Conditions for an energy difference from 2-RDM bounds: 6 electrons in 6 orbitals of ZnO(CH₃)⁻

ZnO(CH₃)⁻, linear at the metal. Its heavy atoms lie along y. Bond lengths in Å: Zn–C 2.02. We keep 6 electrons in 6 localized RHF/def2-SVP orbitals, and freeze the other 42. Filled in the mean field: 1 = σ(Zn–C), 2 = px(O), 3 = pz(O). Empty: 4 = px(Zn), 5 = pz(Zn), 6 = σ*(Zn–C).

H = Σ h_pq E_pq + ½ Σ (pq|rs)(E_pq E_rs − δ_qr E_ps), where E_pq = a_p†a_q + b_p†b_q, and a and b annihilate up and down electrons. Our bounds are for this finite model, defined by these rounded integrals, with h_pq = h_qp, (pq|rs) = (qp|rs) = (rs|pq) and all others zero. All energies are in millihartree.
h11 = −1517, h22 = −2271, h33 = −2271, h44 = −1248, h55 = −1248, h66 = −1279, h16 = −46, h24 = 323, h35 = 323
(11|11) = 535, (11|22) = 180, (11|33) = 180, (11|44) = 277, (11|55) = 277, (11|66) = 391, (22|22) = 660, (22|33) = 597, (22|44) = 331, (22|55) = 314, (22|66) = 278, (33|33) = 660, (33|44) = 314, (33|55) = 331, (33|66) = 278, (44|44) = 345, (44|55) = 308, (44|66) = 306, (55|55) = 345, (55|66) = 306, (66|66) = 360
(12|12) = 1, (13|13) = 1, (14|14) = 16, (15|15) = 16, (16|16) = 82, (23|23) = 31, (24|24) = 65, (25|25) = 6, (26|26) = 8, (34|34) = 6, (35|35) = 65, (36|36) = 8, (45|45) = 19, (46|46) = 42, (56|56) = 42
(11|16) = −91, (11|24) = 26, (11|35) = 26, (22|16) = 35, (22|24) = −139, (22|35) = −121, (33|16) = 35, (33|24) = −121, (33|35) = −139, (44|16) = 32, (44|35) = −7, (44|46) = −1, (55|16) = 32, (55|24) = −7, (55|46) = 1, (66|16) = −29, (66|24) = 2, (66|35) = 2
(12|14) = 3, (12|26) = 2, (12|46) = 5, (13|15) = 3, (13|36) = 2, (13|56) = 5, (14|26) = 5, (14|46) = 23, (15|36) = 5, (15|56) = 23, (23|25) = −9, (23|34) = −9, (23|45) = 9, (24|35) = 53, (25|34) = 6, (25|45) = 3, (26|46) = 7, (34|45) = 3, (36|56) = 7, (45|56) = 1

Let Δ be the energy of the lowest doublet with 7 electrons less that of the lowest singlet with 6, which is the energy of attaching an electron within these orbitals. The difference of two lower bounds only estimates Δ. A rigorous window takes each lower bound against the other state's upper bound, so its width is the sum of the two gaps. Which conditions narrow it? The variational 2-RDM (two-electron reduced density matrix) lower bound, or bootstrap, is a semidefinite program. Its unknowns are the one- and two-body moments (expectation values), and it minimizes ⟨H⟩ under conditions that the true state meets. The moments that it finds, the minimizer, need not be those of any state. They can be taken real, and averaged over spin rotations and the changes of orbitals' signs that leave H unchanged. For an open shell, averaging over rotations makes the program smaller but the bound weaker. We start with the sum rules ⟨N⟩ = 6, ⟨E_pq N⟩ = 6⟨E_pq⟩ and ⟨S²⟩ = 0 for the singlet, or ⟨N⟩ = 7, ⟨E_pq N⟩ = 7⟨E_pq⟩ and ⟨S²⟩ = ¾ for the doublet, and with ⟨O†O⟩ ≥ 0 for every O that removes two electrons (the P condition), adds two (Q) or moves one (G). At each step we try further conditions, going on to larger ones, up to a limit, if none gains much. We shortlist them by their results, and from that list keep for both states the cheapest that narrows the window at least three quarters as much as the best. Where a cost differs between the states we give the larger.

For orbital 1, say, α1 = a1†a1, β1 = b1†b1, α1′ = 1 − α1, n1 = E11, m1 = 2 − n1, q1 = n1 − 1, S1 is its spin, and s1 and d1 project on single and double occupation. Numbers are computed in floating point unless they are called proved. Proved bounds are rounded outwards. Unproved energies and gains can be off by 1 in their last digit, as we round them so that they add up. Working uses the printed numbers, an expectation value given without working uses the unrounded moments, and a 0 may be a small number rounded.

The upper bounds come from trial states. Their main configurations are given as the number of electrons in each orbital, with their weights rounded down.
With 6 electrons, the lowest singlet eigenvector is at −6528.962, with 222000 96.3%, 211110 1.2%, 022002 0.60%, 202200 0.48%, 220020 0.48%, 212100 0.28%.
With 7 electrons, an equal mixture of the two degenerate lowest doublet eigenvectors is at −6013.754, with 222100 48.3%, 222010 48.3%, 221110 0.40%, 212110 0.40%, 211210 0.34%, 211120 0.34%.
They put Δ at 515.208.

Step 1. P, Q and G leave gaps of 3.581 and 11.723. So the difference of the two lower bounds has an error of −8.142, and the window on Δ has width 15.304.

We look at the singlet. We show a few of the moments, rounded, in units of 10⁻⁵. We mostly pick ones that differ a lot from the trial state's, or that a test below depends on.
moment | meaning | trial state | minimizer
d6 | σ*(Zn–C) doubly occupied | 649 | 1095
m1m2 | holes in σ(Zn–C) times holes in px(O) | 104 | 3240
m1m3 | holes in σ(Zn–C) times holes in pz(O) | 104 | 3240
n4n6 | electrons in px(Zn) times electrons in σ*(Zn–C) | 103 | 3206
S4·S6 | spin correlation of px(Zn) and σ*(Zn–C) | −4 | 107
E61² | a pair from σ(Zn–C) to σ*(Zn–C) | −15941 | −20470
E42E53 | electrons from px(O) to px(Zn) and from pz(O) to pz(Zn) | −21310 | −22926
Against the trial state, the minimizer changes the terms of H that move no electrons by +1.69. Among the others, it saves most on moving a pair from σ(Zn–C) to σ*(Zn–C) (−3.71), then two electrons from px(O) and pz(O) to px(Zn) and pz(Zn) (−1.63).
With K = n4 + n5 + n6 electrons excited, ⟨K(K − 1)⟩/⟨K⟩ would be 1 for double excitations alone. It is 1.00 in the trial state and 2.52 in the minimizer, whose excitations come in larger bunches.

To find the numbered tests, we scan thousands of simple inequalities at the minimizer, and pick a few that it breaks, favouring short ones with a large estimated gain. For contrast, we sometimes add one that it meets.

(1) Let T = S1 + S2 + S6, the spin of σ(Zn–C), px(O) and σ*(Zn–C), and X = s2 − s1 − s6. If just 2 is singly occupied, X = 1 and a spin is left over, so T² ≥ ¾. Otherwise X ≤ 0. So T² ≥ ¾X.
⟨T² − ¾X⟩ = ⟨(3/2) s1 + (3/2) s6 + 2 S1·S2 + 2 S1·S6 + 2 S2·S6⟩ = (3/2)(73) + (3/2)(85) + 2(87) + 2(−59) + 2(−109) = 75, so it holds. The trial state gives 250.

(2) W = S3·S6 − S4·S6 vanishes unless σ*(Zn–C) has an unpaired electron. If only orbital 3 has one too, W ≥ −¾, and if only 4 has, W ≥ −¼. If both have, W is 0 in the quartet and ±½√3 in the doublets. So, rounding down, W ≥ −⅞ s6.
⟨⅞ s6 + S3·S6 − S4·S6⟩ = ⅞(85) + (−109) − 107 ≈ −142, which is impossible. The trial state gives 79.

We look at the doublet. The unit is now 10⁻⁴.
moment | meaning | trial state | minimizer
n6 | electrons in σ*(Zn–C) | 176 | 2964
q4 | excess electrons in px(Zn) | −4815 | −5989
q5 | excess electrons in pz(Zn) | −4815 | −5989
q4q5 | excess electrons in px(Zn) times excess electrons in pz(Zn) | 5 | 2382
E42E53 | electrons from px(O) to px(Zn) and from pz(O) to pz(Zn) | −1132 | −1820
Against the trial state, the minimizer changes the terms of H that move no electrons by +19.19. Among the others, it saves most on moving two electrons from px(O) and pz(O) to px(Zn) and pz(Zn) (−7.05), then an electron from σ(Zn–C) to σ*(Zn–C) (−4.99), then an electron from pz(O) to pz(Zn) (−3.80).

Erdahl's T1 condition is ⟨O†O + OO†⟩ ≥ 0 for any sum O of products of three annihilators. The three-body terms cancel.
(3) This tests the amplitude for moving a pair from px(Zn) to pz(Zn) with the T1 operators u = a1a4b4, v = a1a5b5 and w = a1a2b2, writing (u,v) for ⟨u†v + vu†⟩.
(u,u) = ⟨α1α4β4 + α1′α4′β4′⟩ = ⟨α1′ − α1′α4 − α1′β4 + α4β4⟩ = 157 − 149 − 112 + 143 = 39
(v,v) = ⟨α1α5β5 + α1′α5′β5′⟩ = ⟨α1′ − α1′α5 − α1′β5 + α5β5⟩ = 157 − 149 − 112 + 143 = 39
(w,w) = ⟨α1α2β2 + α1′α2′β2′⟩ = ⟨1 − α1′ − α2′ − β2′ + α1′α2′ + α1′β2′ + α2′β2′⟩ = 10000 − 157 − 168 − 168 + 98 + 93 + 74 = 9772
(u,v) = ⟨a5†b5†b4a4⟩ = 100
(u,w) = ⟨a4†b4†b2a2⟩ = −639
(v,w) = ⟨a5†b5†b2a2⟩ = −29
For O = 14u − 11v + w, (O,O) = 196(39) + 121(39) + 9772 − 308(100) + 28(−639) − 22(−29) = −25919, which is impossible. The trial state gives 35010. Mixing in 25919/60929 ≈ 43% of the trial state would repair it, so alone it can close at most that much of the gap.

(4) X = α4 + β5 − α2′ − β3′ takes integer values, so X(X − 1) ≥ 0.
⟨½X(X − 1)⟩ = ⟨α2′ + β3′ + α2′β3′ − α2′α4 − α2′β5 − β3′α4 − β3′β5 + α4β5⟩ = 168 + 168 + 50 − 168 − 86 − 86 − 168 + 80 = −42, which is impossible. The trial state gives 10.2. So alone it can close at most 42/52.2 ≈ 80% of the gap.

T2 is like T1, but for products of a creator followed by two annihilators. Braces limit O to some orbitals. Three sets in braces give the orbitals for each of O's three factors. Doublet or quartet limits O to that spin. We can ask that a few orbitals have a positive reduced density matrix, with only the electron numbers and spins that the other orbitals can complete. Its higher moments are new unknowns, shared with any other condition on those orbitals.
A condition's cost is its number of Lagrange multipliers: one for an equation or inequality, and r(r + 1)/2 for each spin block with r rows, which makes 2034 for P, Q and G. Its gain is the rise in the bound when we add it and solve again.
To search for good orbitals for a type of condition, we estimate the gains of many choices for one state, solve with up to three of the most promising, and list the best for that state. Other candidates may just take the orbitals of a numbered test. In all we solve with 23 conditions, and list 14.
condition | cost | singlet's gain | doublet's gain | error | width
(3) alone | 1 | 0.044 | 0.308 | −7.878 | 14.952
(4) alone | 1 | 0.000 | 0.145 | −7.997 | 15.159
(3) with any coefficients | 6 | 0.061 | 0.318 | −7.885 | 14.925
doublet T2 on {3,5}†{1}{2,4} | 36 | 0.237 | 0.240 | −8.139 | 14.827
quartet T2 on {1,2,6} | 45 | 0.228 | 0.292 | −8.078 | 14.784
T1 on {1}{4,5}{1,4,5,6} | 61 | 0.252 | 1.134 | −7.260 | 13.918
density matrix of {1,2,6} | 105 | 1.166 | 1.210 | −8.098 | 12.928
density matrix of {3,4,6} | 105 | 0.124 | 0.000 | −8.266 | 15.180
(2) for every choice of orbitals | 120 | 0.070 | 0.000 | −8.212 | 15.234
doublet T2 on {3,5}†{1,6}{2,4} | 136 | 1.125 | 0.287 | −8.980 | 13.892
T1 on {1,2}{1,4,6}{2,4,6} | 181 | 0.905 | 1.754 | −7.293 | 12.645
T1 on {1,2,4,6} | 220 | 0.946 | 2.058 | −7.030 | 12.300
density matrices of {1,2,3}, {1,3,6} and {1,5,6} | 315 | 1.330 | 2.747 | −6.725 | 11.227
quartet T2 on {1,2,3}†{1,3,4,5}{2,3,4,5} | 465 | 0.550 | 0.334 | −8.358 | 14.420
We keep the density matrices of {1,2,3}, {1,3,6} and {1,5,6}, and the gaps become 2.251 and 8.976.

Step 2. The doublet has the larger gap.
moment | meaning | trial state | minimizer
n6 | electrons in σ*(Zn–C) | 176 | 1768
q5 | excess electrons in pz(Zn) | −4815 | −4997
q4q5 | excess electrons in px(Zn) times excess electrons in pz(Zn) | 5 | 1285
S3·S6 | spin correlation of pz(O) and σ*(Zn–C) | −2 | −85
E42E53 | electrons from px(O) to px(Zn) and from pz(O) to pz(Zn) | −1132 | −1604

The negative eigenvalues of the whole T1 matrix, over spin orbitals, add up to −1745 in those units, with most weight on products of the orbitals 246 (10%), 146 (10%), 256 (9%) and 245 (8%). Those of T2 add up to −3740, led by 1†26 (10%), 2†14 (10%), 1†14 (7%) and 1†24 (7%).

(5) The spin of pz(O) can't pair fully with pz(Zn) and σ*(Zn–C) at once. They have spin j ≤ 1, and its product with a spin ½ is at least −(j + 1)/2. So S3·(S5 + S6) ≥ −s3.
⟨s3 + S3·S5 + S3·S6⟩ = 141 + (−90) + (−85) = −34, which is impossible. The trial state gives 66. So alone it can close at most 34/100 ≈ 34% of the gap.

(6) X = α5 + β5 − β3′ takes integer values, so X(X − 1) ≥ 0.
⟨½X(X − 1)⟩ = ⟨β3′ − β3′α5 − β3′β5 + α5β5⟩ = 133 − 73 − 133 + 36 = −37, which is impossible. The trial state gives 21.7.

T2′ extends T2 by letting each of its two squares add its own single annihilators, on any of the same orbitals, to O.
We solve with 21 conditions, and list 10. From a long list like this one we also drop some at random, but never the best of all for that state.
condition | cost | singlet's gain | doublet's gain | error | width
(5) alone | 1 | 0.000 | 0.037 | −6.688 | 11.190
density matrix of {3,5} | 15 | 0.001 | 0.120 | −6.606 | 11.106
(6) for every choice of orbitals | 30 | 0.018 | 0.098 | −6.645 | 11.111
density matrix of {3,5,6} | 105 | 0.083 | 0.999 | −5.809 | 10.145
doublet T2 on {1,6}†{1,6}{2,4} | 136 | 0.508 | 0.144 | −7.089 | 10.575
quartet T2 on {1,2,4,6} | 300 | 1.106 | 1.121 | −6.710 | 9.000
density matrices of {1,2,4}, {1,2,6}, {1,4,6} and {2,4,5} | 420 | 1.321 | 2.634 | −5.412 | 7.272
T2 on {2,3,4,5}†{1,4}{2,4} | 484 | 0.160 | 0.308 | −6.577 | 10.759
T1 on {1,2,4,5,6} | 875 | 1.241 | 1.928 | −6.038 | 8.058
T2′ on {1,2,4}†{1,6}{1,2,4,6} | 1110 | 1.109 | 0.851 | −6.983 | 9.267
We keep the density matrices of {1,2,4}, {1,2,6}, {1,4,6} and {2,4,5}, and the gaps become 0.930 and 6.342.

Step 3. The doublet has the larger gap.
moment | meaning | trial state | minimizer
n6 | electrons in σ*(Zn–C) | 176 | 1212
q5 | excess electrons in pz(Zn) | −4815 | −5331
q4q5 | excess electrons in px(Zn) times excess electrons in pz(Zn) | 5 | 749
E15E65 | electrons from pz(Zn) to σ(Zn–C) and from pz(Zn) to σ*(Zn–C) | 2 | −87
E42E53 | electrons from px(O) to px(Zn) and from pz(O) to pz(Zn) | −1132 | −1574

(7) This tests the amplitude for moving two electrons from pz(Zn) to σ(Zn–C) and σ*(Zn–C) with the T1 operators u = a3a5b5, v = a1a3b6 and w = b1a3a6.
(u,u) = ⟨α3α5β5 + α3′α5′β5′⟩ = ⟨α3′ − α3′α5 − α3′β5 + α5β5⟩ = 133 − 133 − 65 + 40 = −25, which is already impossible
(v,v) = ⟨α1α3β6 + α1′α3′β6′⟩ = ⟨β6 + α1′α3′ − α1′β6 − α3′β6⟩ = 606 + 29 − 96 − 62 = 477
(w,w) = ⟨β1α3α6 + β1′α3′α6′⟩ = ⟨α6 + β1′α3′ − β1′α6 − α3′α6⟩ = 606 + 31 − 96 − 97 = 444
(u,v) = ⟨−a1†b6†b5a5⟩ = 44
(u,w) = ⟨a6†b1†b5a5⟩ = −44
(v,w) = ⟨−a1†b6†b1a6⟩ = 4
For O = 10u − v + w, (O,O) = 100(−25) + 477 + 444 − 20(44) + 20(−44) − 2(4) = −3347, which is impossible. The trial state gives 2230.

We solve with 16 conditions, and list 9.
condition | cost | singlet's gain | doublet's gain | error | width
T2 on {2,4}†{2,3}{4,5} | 172 | 0.000 | 0.140 | −5.272 | 7.132
T1 on {1,3,5,6} | 220 | 0.187 | 0.384 | −5.215 | 6.701
density matrices of {2,3,5}, {2,4,6}, {3,4,5} and {3,5,6} | 420 | 0.087 | 1.607 | −3.892 | 5.578
doublet T2 on {2,3,4,5}†{2,3}{4,5} | 528 | 0.000 | 0.310 | −5.102 | 6.962
density matrix of {2,3,4,5} | 860 | 0.106 | 2.262 | −3.256 | 4.904
doublet T2 on {2,3,4,5}†{4,5}{2,3,4,5} | 1176 | 0.018 | 0.345 | −5.085 | 6.909
quartet T2 on {2,3,4,5,6} | 1275 | 0.083 | 0.288 | −5.207 | 6.901
all of T1 | 2695 | 0.472 | 1.869 | −4.015 | 4.931
T2′ on {1,2,3,5}†{4,5}{1,3,4,5,6} | 3332 | 0.056 | 1.123 | −4.345 | 6.093
We keep the density matrix of {2,3,4,5}, and the gaps become 0.824 and 4.080.

Step 4. The doublet has the larger gap.
moment | meaning | trial state | minimizer
n6 | electrons in σ*(Zn–C) | 176 | 3055
q4 | excess electrons in px(Zn) | −4815 | −6140
q4q5 | excess electrons in px(Zn) times excess electrons in pz(Zn) | 5 | 2690
E14E64 | electrons from px(Zn) to σ(Zn–C) and from px(Zn) to σ*(Zn–C) | 2 | −291
E42E53 | electrons from px(O) to px(Zn) and from pz(O) to pz(Zn) | −1132 | −1544

(8) This tests the amplitude for moving two electrons from px(Zn) to σ(Zn–C) and σ*(Zn–C) with the T1 operators u = a2a4b4, v = a1a2b6 and w = b1a2a6.
(u,u) = ⟨α2α4β4 + α2′α4′β4′⟩ = ⟨α2′ − α2′α4 − α2′β4 + α4β4⟩ = 124 − 122 − 65 + 84 = 21
(v,v) = ⟨α1α2β6 + α1′α2′β6′⟩ = ⟨β6 + α1′α2′ − α1′β6 − α2′β6⟩ = 1527 + 27 − 92 − 44 = 1418
(w,w) = ⟨β1α2α6 + β1′α2′α6′⟩ = ⟨α6 + β1′α2′ − β1′α6 − α2′α6⟩ = 1527 + 25 − 92 − 62 = 1398
(u,v) = ⟨−a1†b6†b4a4⟩ = 145
(u,w) = ⟨a6†b1†b4a4⟩ = −145
(v,w) = ⟨−a1†b6†b1a6⟩ = 5
For O = 10u − v + w, (O,O) = 100(21) + 1418 + 1398 − 20(145) + 20(−145) − 2(5) = −894, which is impossible. The trial state gives 2230. So alone it can close at most 894/3124 ≈ 29% of the gap.

We solve with 12 conditions, and list 7.
condition | cost | singlet's gain | doublet's gain | error | width
(8) alone | 1 | 0.000 | 0.023 | −3.233 | 4.881
T1 on {1,2,4,6} | 220 | 0.115 | 0.163 | −3.208 | 4.626
T1 on {1,4,5}{2,3,6}{1,4,5,6} | 1023 | 0.137 | 0.419 | −2.974 | 4.348
quartet T2 on {1,3,4,5,6} | 1275 | 0.179 | 0.001 | −3.434 | 4.724
all of T1 | 2695 | 0.381 | 0.859 | −2.778 | 3.664
quartet T2 on {1,2,3,5,6}†{1,3,4,5,6}{2,3,4,5,6} | 2850 | 0.370 | 0.034 | −3.592 | 4.500
quartet T2 | 4095 | 0.386 | 0.063 | −3.579 | 4.455
We keep all of T1, and the gaps become 0.443 and 3.221.

Step 5. The doublet has the larger gap.
moment | meaning | trial state | minimizer
n6 | electrons in σ*(Zn–C) | 176 | 1842
q4n6 | excess electrons in px(Zn) times electrons in σ*(Zn–C) | −84 | −1587
q4q5 | excess electrons in px(Zn) times excess electrons in pz(Zn) | 5 | 1521
E61 | an electron from σ(Zn–C) to σ*(Zn–C) | −355 | −100
E42E53 | electrons from px(O) to px(Zn) and from pz(O) to pz(Zn) | −1132 | −1392

condition | cost | singlet's gain | doublet's gain | error | width
density matrices of {1,3,5,6} and {1,4,5,6} | 1720 | 0.182 | 2.387 | −0.573 | 1.095
quartet T2 | 4095 | 0.049 | 0.012 | −2.815 | 3.603
T2 on {1,2,3,6}†{1,2,3}{2,3,4,5,6} | 6636 | 0.028 | 0.002 | −2.804 | 3.634
We keep the density matrices of {1,3,5,6} and {1,4,5,6}, and the gaps become 0.261 and 0.834.

For comparison, P, Q and G would leave 1.363 and 6.095 with all of T1 at a cost of 2695, or 0.116 and 1.220 with all of T2′ at a cost of 30201.

For the member of the multiplet with Sz = S, which S₊ annihilates, instead of the average over rotations, P, Q and G alone would cost 5772 and leave an energy gap of 6.552 for the doublet.

For the conditions that we kept, the Lagrange multipliers write H as a constant plus terms with nonnegative expectation values (a sum-of-squares certificate, too long to print). Rounding them and the trial states, checking in exact arithmetic and rounding the result outwards proves −6529.223 ≤ E(singlet) ≤ −6528.961 and −6014.589 ≤ E(doublet) ≤ −6013.754.
So 514.372 ≤ Δ ≤ 515.469.